Diffusion coefficient of an exclusion process with longer or concerted jumps

Each site of an infinite chain is empty (0) or holds a particle (1). Strings of adjacent sites change at these rates:
0100 ⇌ 0010: 1 both ways
0101 ⇌ 0011: 1 both ways
1100 ⇌ 1010: 1 both ways
1101 ⇌ 1011: 1 both ways
1010 ⇌ 0101: 2 both ways
In equilibrium the sites are independent, and 0, 1 have probabilities 3/4, 1/4. Particles are conserved, so there is no gap: if nothing else is conserved, hydrodynamics predicts that a wave of small wave number k relaxes at the rate Dk². Bound the Green–Kubo coefficient D.

Bounds are rounded outwards (lower ones down, upper ones up). Percentages come from the printed bounds, and the one after “at least” is rounded down.

The density is 1/4, and the particle number's variance per site is χ = 3/16. By the Varadhan–Spohn formula, Dχ is the infimum of ΣPc(d + δG)². The sum is over the forward moves, of probability P, rate c and particle displacement d, and δG is the change in any weighted count G of local patterns. G = 0 gives Dχ ≤ (27/256) + (9/256) + (9/256) + (3/256) + (9/256)(2)(4) = 15/32, so D ≤ 5/2.

Upper bounds. Let N count a pattern, with * for any site. Scaling one count optimally removes b²/A, where b = ΣPc·d·δG and A = ΣPc·δG². For G = N(1*11) − N(11*1), the flux Pc, in units of 1/32768, splits by (d, δG) as (1, −1): 945, (1, 0): 4389, (1, 1): 675, (1, 2): 135, (2, 0): 1521, (2, 1): 702, (2, 2): 81. The distinct gains from a pattern of up to 4 sites that contains no 0, alone or less its mirror image:
G | b | A | D ≤
N(1*11) | 27/1024 | 207/4096 | 2.427
N(1*11) − N(11*1) | 27/512 | 0.09723 | 2.348

Lower bounds. Take other reversible rates a, of either sign, on the same moves, such that forward minus backward rates in a window equal h(window less its last site) − h(window less its first). Then ΣPa·δG = 0 for every G, and Cauchy–Schwarz gives Dχ ≥ (ΣPad)²/Σ(Pa²/c).
With each rule padded to 4 sites, take a = 1 for 0100→0010, 2 for 0101→0011, 2 for 1100→1010, −1 for 1101→1011, 4 for 1010→0101. Then h = [*1*] + [*11] + 3[1*1] + [11*] − 4[111], where brackets test a pattern. So Dχ ≥ (33/64)²/(87/128), and D ≥ 121/58.
With each rule padded to 6 sites, take a = 4 for 001000→000100, 3 for 001001→000101, 3 for 101000→100100, 2 for 101001→100101, 5 for 001010→000110, 8 for 001011→000111, 4 for 101010→100110, 7 for 101011→100111, 5 for 011000→010100, 4 for 011001→010101, 8 for 111000→110100, 7 for 111001→110101, −2 for 011010→010110, 1 for 011011→010111, 1 for 111010→110110, 4 for 111011→110111, 16 for 010100→001010, 12 for 010101→001011, 12 for 110100→101010, 8 for 110101→101011. Then h = 4[**1**] − [**1*1] + [**11*] + 4[**111] + [*1**1] + 14[*1*1*] − 8[*1*11] + [*11**] − 12[*111*] + 4[*1111] + [1**1*] − [1*1**] + 4[1*1*1] − 4[1*111] − 8[11*1*] + 4[11*11] + 4[111**] − 4[111*1] + 4[1111*]. So Dχ ≥ (111/64)²/(1839/256), and D ≥ 2.233.

Optimizing over all patterns, or all such rates, within a window:
sites | independent choices of a | D ≥ | D ≤ | seconds
2 | – | – | 2.500 | <0.01
3 | – | – | 2.500 | <0.01
4 | 3 | 2.090 | 2.348 | <0.01
5 | – | – | 2.335 | 0.02
6 | 6 | 2.235 | 2.3307 | 0.08
7 | – | – | 2.3298 | 0.4
8 | 16 | 2.305 | 2.3294 | 2
10 | 54 | 2.3245 | – | 1

So 2.3245 ≤ D ≤ 2.3294, a width of 0.21% of the upper bound. The uncorrelated estimate G = 0 is too high by at least 7.3%. With the same rates at other densities (a on 8 sites, G on 7):
density | bound from G = 0 | D ≥ | D ≤
1/28 | 1.276 | 1.269 | 1.270
1/10 | 1.720 | 1.677 | 1.682
1/2 | 3.000 | 2.640 | 2.696
3/4 | 2.500 | 2.305 | 2.330